Density-matrix bounds for triplet HOP as the P–O bond stretches, (8e, 7o)

The model geometry, chosen for the triplet, is Cs, with these bond lengths in Å: P–O 1.65; O–H 0.97. Angle: H–O–P 114°. From there P–O is set to r = 1.4, 1.65, 2, 2.4, 2.8, 3.3 and 4.1 Å, the pieces moving rigidly. At each point H is the Coulomb Hamiltonian of 8 electrons in the 7 natural orbitals of a ³A″ CASSCF/cc-pVDZ solution, with 8 inner orbitals (7 a′, 1 a″) kept full. This finite model is defined by its integrals in double precision, and its lower bounds say nothing about the continuum.

Orbitals at 1.65 Å (Cs labels; main atomic weights):
1 (a″): O 2pπ
2 (a′): σ(O–H); O 2p 65%, H 1s 27%
3 (a′): σ(P–O); O 2p 68%, P 3p 26%
4 (a″): P 3pπ
5 (a′): P 3p
6 (a′): σ*(P–O); P 3p 48%, O 2p 15%, non-valence 23%
7 (a′): σ*(O–H); H 1s 58%, O 2p 24%, non-valence 10%

E(r) is H's lowest triplet eigenvalue, in millihartree (mEh) from −416.156 hartree. The correlation energy will mean its depth below Φ, the high-spin determinant of these orbitals with most weight in that state. How do the lower bounds hold up along this path, and what do they prove about its shape?

Energy bounds are rounded outwards (lower ones down, upper ones up). The gaps and percentages that follow come from the printed numbers.

⟨H⟩ is linear in the one- and two-electron density matrices (the moments), so its minimum under conditions that every state obeys is a lower bound, here certified in interval arithmetic. The minimizing moments are called the optimum. With annihilators a, occupations n = a†a and their total N, ⟨B†B⟩ ≥ 0 for any linear combination B of monomials aa (D), a†a† (Q) or a†a (G). For aaa (T1) or a†aa (T2), the three-electron terms cancel in ⟨B†B + BB†⟩ ≥ 0. With S_z = S = 1, the sum rules are ⟨X(N↑ − 5)⟩ = ⟨X(N↓ − 3)⟩ = ⟨XS₊⟩ = 0 for X = 1 or a†a.

Full CI gives the trial state Ψ (³A″), which is numerically exact, so the gaps below are the lower bounds' own slack.
r | natural occupations | weight of Φ | correlation energy | E ≤
1.4 Å | 2.00 1.99 1.98 1.00 1.00 0.02 0.01 | 0.98 | 51.0 | 11.232
1.65 Å | 1.99 1.98 1.97 1.01 1.00 0.03 0.02 | 0.97 | 60.2 | −59.708
2 Å | 1.99 1.97 1.93 1.01 1.00 0.07 0.03 | 0.95 | 75.1 | −33.539
2.4 Å | 1.99 1.97 1.74 1.01 1.00 0.26 0.03 | 0.83 | 107 | 11.858
2.8 Å | 2.00 1.98 1.39 1.00 1.00 0.61 0.02 | 0.59 | 162 | 28.273
3.3 Å | 2.00 1.98 1.17 1.00 1.00 0.83 0.02 | 0.43 | 220 | 32.020
4.1 Å | 2.00 1.98 1.05 1.00 1.00 0.95 0.02 | 0.35 | 271 | 33.126
At 2.8 Å, 3.3 Å and 4.1 Å, Φ is a poor reference. It may lie well above the Hartree–Fock determinant, which would make the relative gaps there look smaller.

Lower bounds, with each gap as a share of the correlation energy:
r | DQ | DQG | DQG+T1 | DQG+T1+T2
1.4 Å | −157.4 (331%) | 9.431 (3.5%) | 10.710 (1.0%) | 11.161 (0.14%)
1.65 Å | −291 (384%) | −62.22 (4.2%) | −60.510 (1.3%) | −59.839 (0.22%)
2 Å | −479 (593%) | −37.18 (4.8%) | −34.918 (1.8%) | −33.737 (0.26%)
2.4 Å | −661 (629%) | 7.72 (3.9%) | 10.341 (1.4%) | 11.709 (0.14%)
2.8 Å | −754 (483%) | 24.93 (2.1%) | 27.472 (0.49%) | 28.210 (0.039%)
3.3 Å | −842 (397%) | 29.55 (1.1%) | 31.587 (0.20%) | 32.003 (0.0077%)
4.1 Å | −946 (361%) | 31.459 (0.62%) | 32.882 (0.090%) | 33.118 (0.0030%)
mean seconds | 0.8 | 1.4 | 2.6 | 18

Next is the DQG optimum, uncertified. An eigenvalue is the least value of a condition's mean square over B with coefficients of norm 1 (– if above −10⁻⁵).
r | DQG gap | largest difference from Ψ's occupations | T1 eigenvalue | T2 eigenvalue | gap closed by T1
1.4 Å | 1.801 | 0.0013 | −0.0011 | −0.0017 | 71%
1.65 Å | 2.512 | 0.0021 | −0.0018 | −0.0027 | 68%
2 Å | 3.641 | 0.0050 | −0.0032 | −0.0046 | 62%
2.4 Å | 4.138 | 0.0070 | −0.0052 | −0.0082 | 63%
2.8 Å | 3.343 | 0.011 | −0.0052 | −0.0084 | 76%
3.3 Å | 2.47 | 0.023 | −0.0049 | −0.0076 | 82%
4.1 Å | 1.667 | 0.024 | −0.0050 | −0.0077 | 85%

At 1.65 Å, Ψ has the leading weights |2221100⟩ 0.973, |2201120⟩ 0.0066, |2021102⟩ 0.0063 (digits are occupations of that point's natural orbitals, in order). The DQG optimum violates T1, for example on orbitals 2 [σ(O–H)], 3 [σ(P–O)], 6 [σ*(P–O)] and 7 [σ*(O–H)]. Take B₁ = a₇↓a₇↑a₃↑, B₂ = a₇↓a₆↑a₂↑ and B₃ = a₇↓a₆↑a₃↑ (braces are anticommutators).
rounded mean of | Ψ | DQG
{B₁†, B₁} = n₃↑n₇↑n₇↓ + (1−n₃↑)(1−n₇↑)(1−n₇↓) = 1 − n₃↑ − n₇↑ − n₇↓ + n₃↑n₇↑ + n₃↑n₇↓ + n₇↑n₇↓ | 0.01668 | 0.01714
{B₂†, B₂} = n₂↑n₆↑n₇↓ + (1−n₂↑)(1−n₆↑)(1−n₇↓) | 0.00367 | 0.00332
{B₃†, B₃} = n₃↑n₆↑n₇↓ + (1−n₃↑)(1−n₆↑)(1−n₇↓) | 0.00096 | 0.00099
{B₁†, B₂} = [n₇↓ + (1−n₇↓)]a†₃↑a†₇↑a₆↑a₂↑ = a†₃↑a†₇↑a₆↑a₂↑ | −0.00735 | −0.00778
{B₁†, B₃} = [n₃↑n₇↓ − (1−n₃↑)(1−n₇↓)]a†₇↑a₆↑ = −(1 − n₃↑ − n₇↓)a†₇↑a₆↑ | −0.00343 | −0.00370
{B₂†, B₃} = [n₆↑n₇↓ − (1−n₆↑)(1−n₇↓)]a†₂↑a₃↑ = −(1 − n₆↑ − n₇↓)a†₂↑a₃↑ | 0.00131 | 0.00082
For B = B₁ + 2B₂ + 2B₃, the last column gives ⟨B†B + BB†⟩ = 0.01714 + 4×0.00332 + 4×0.00099 − 4×0.00778 − 4×0.00370 + 8×0.00082 = −0.00498, against 0.00256 in Ψ. Alone, this 3×3 block gains next to nothing.

That optimum also violates T2, for example on orbitals 2 [σ(O–H)], 3 [σ(P–O)], 6 [σ*(P–O)] and 7 [σ*(O–H)]. Take B₁ = a†₇↑a₆↓a₂↓ and B₂ = a†₇↑a₇↓a₃↓.
rounded mean of | Ψ | DQG
{B₁†, B₁} = n₂↓n₆↓(1−n₇↑) + (1−n₂↓)(1−n₆↓)n₇↑ = n₇↑ + n₂↓n₆↓ − n₂↓n₇↑ − n₆↓n₇↑ | 0.0157 | 0.0157
{B₂†, B₂} = n₃↓(1−n₇↑)n₇↓ + (1−n₃↓)n₇↑(1−n₇↓) | 0.0034 | 0.0026
{B₁†, B₂} = [(1−n₇↑) + n₇↑]a†₂↓a†₆↓a₇↓a₃↓ = a†₂↓a†₆↓a₇↓a₃↓ | −0.0069 | −0.0071
In the last column the cross term's size exceeds the Cauchy–Schwarz limit √(0.0157×0.0026) = 0.0064. For B = B₁ + 2B₂, ⟨B†B + BB†⟩ = 0.0157 + 4×0.0026 − 4×0.0071 = −0.0023, against 0.0017 in Ψ. Alone, this 2×2 block gains next to nothing.

At 2.4 Å, where the DQG gap is largest in mEh, Ψ has the leading weights |2221100⟩ 0.831, |2201120⟩ 0.098, |2211110⟩ 0.045. The DQG optimum violates T1, for example on orbitals 2 [σ(O–H)], 3 [σ(P–O)], 6 [σ*(P–O)] and 7 [σ*(O–H)]. Take B₁ = a₇↑a₃↓a₂↑ and B₂ = a₇↑a₆↑a₂↓.
rounded mean of | Ψ | DQG
{B₁†, B₁} = n₂↑n₃↓n₇↑ + (1−n₂↑)(1−n₃↓)(1−n₇↑) = 1 − n₂↑ − n₃↓ − n₇↑ + n₂↑n₃↓ + n₂↑n₇↑ + n₃↓n₇↑ | 0.0010 | 0.0002
{B₂†, B₂} = n₂↓n₆↑n₇↑ + (1−n₂↓)(1−n₆↑)(1−n₇↑) | 0.0008 | −0.0006
{B₁†, B₂} = [n₇↑ + (1−n₇↑)]a†₂↑a†₃↓a₆↑a₂↓ = a†₂↑a†₃↓a₆↑a₂↓ | 0.0000 | 0.0018
The last column's −0.0006 for B₂ is already impossible, and the cross term makes it worse. For B = B₁ − B₂, ⟨B†B + BB†⟩ = 0.0002 − 0.0006 − 2×0.0018 = −0.0040, against 0.0018 in Ψ. Alone, this 2×2 block gives E ≥ 7.75, closing 0.7% of the gap.

That optimum also violates T2, for example on orbitals 2 [σ(O–H)], 3 [σ(P–O)], 6 [σ*(P–O)] and 7 [σ*(O–H)]. Take B₁ = a†₇↑a₆↓a₂↑ and B₂ = a†₇↑a₇↓a₃↑.
rounded mean of | Ψ | DQG
{B₁†, B₁} = n₂↑n₆↓(1−n₇↑) + (1−n₂↑)(1−n₆↓)n₇↑ = n₇↑ + n₂↑n₆↓ − n₂↑n₇↑ − n₆↓n₇↑ | 0.1224 | 0.1199
{B₂†, B₂} = n₃↑(1−n₇↑)n₇↓ + (1−n₃↑)n₇↑(1−n₇↓) | 0.0015 | −0.0003
{B₁†, B₂} = [(1−n₇↑) + n₇↑]a†₂↑a†₆↓a₇↓a₃↑ = a†₂↑a†₆↓a₇↓a₃↑ | −0.0085 | −0.0152
The last column's −0.0003 for B₂ is already impossible, and the cross term makes it worse. For B = B₁ + 5B₂, ⟨B†B + BB†⟩ = 0.1199 − 25×0.0003 − 10×0.0152 = −0.0396, against 0.0749 in Ψ. Alone, this 2×2 block gives E ≥ 7.74, closing 0.5% of the gap.

At 4.1 Å, Ψ has the leading weights |2221100⟩ 0.353, |2211110⟩ 0.326, |2201120⟩ 0.308. The DQG optimum violates T2, for example on orbitals 2 [σ(O–H)], 3 [σ(P–O)], 6 [σ*(P–O)] and 7 [σ*(O–H)]. Take B₁ = a†₃↓a₇↓a₂↓ and B₂ = a†₆↑a₇↓a₂↑.
rounded mean of | Ψ | DQG
{B₁†, B₁} = n₂↓(1−n₃↓)n₇↓ + (1−n₂↓)n₃↓(1−n₇↓) = n₃↓ − n₂↓n₃↓ + n₂↓n₇↓ − n₃↓n₇↓ | 0.0011 | 0.0002
{B₂†, B₂} = n₂↑(1−n₆↑)n₇↓ + (1−n₂↑)n₆↑(1−n₇↓) | 0.0003 | 0.0000
{B₁†, B₂} = −[n₇↓ + (1−n₇↓)]a†₂↓a†₆↑a₃↓a₂↑ = −a†₂↓a†₆↑a₃↓a₂↑ | 0.0001 | −0.0018
In the last column B₂ has a mean square of about zero, which by Cauchy–Schwarz leaves no room for such a cross term. For B = B₁ + B₂, ⟨B†B + BB†⟩ = 0.0002 + 0.0000 − 2×0.0018 = −0.0034, against 0.0016 in Ψ. Alone, this 2×2 block, the better of two tried, gives E ≥ 31.471, closing 0.7% of the gap.

One point's lower bound and another's upper bound enclose E(4.1 Å) − E(1.65 Å), which the trial energies put at 92.834.
conditions | at least | at most | width over that
DQG | 31.459 − (−59.708) = 91.167 | 33.126 − (−62.22) = 95.346 | 4.5%
DQG+T1 | 32.882 − (−59.708) = 92.59 | 33.126 − (−60.510) = 93.636 | 1.1%
DQG+T1+T2 | 33.118 − (−59.708) = 92.826 | 33.126 − (−59.839) = 92.965 | 0.15%
DQG proves that 1.65 Å is the lowest of these points in this orbital space, whereas DQ cannot rule out 1.4 Å, 2 Å, 2.4 Å, 2.8 Å, 3.3 Å or 4.1 Å.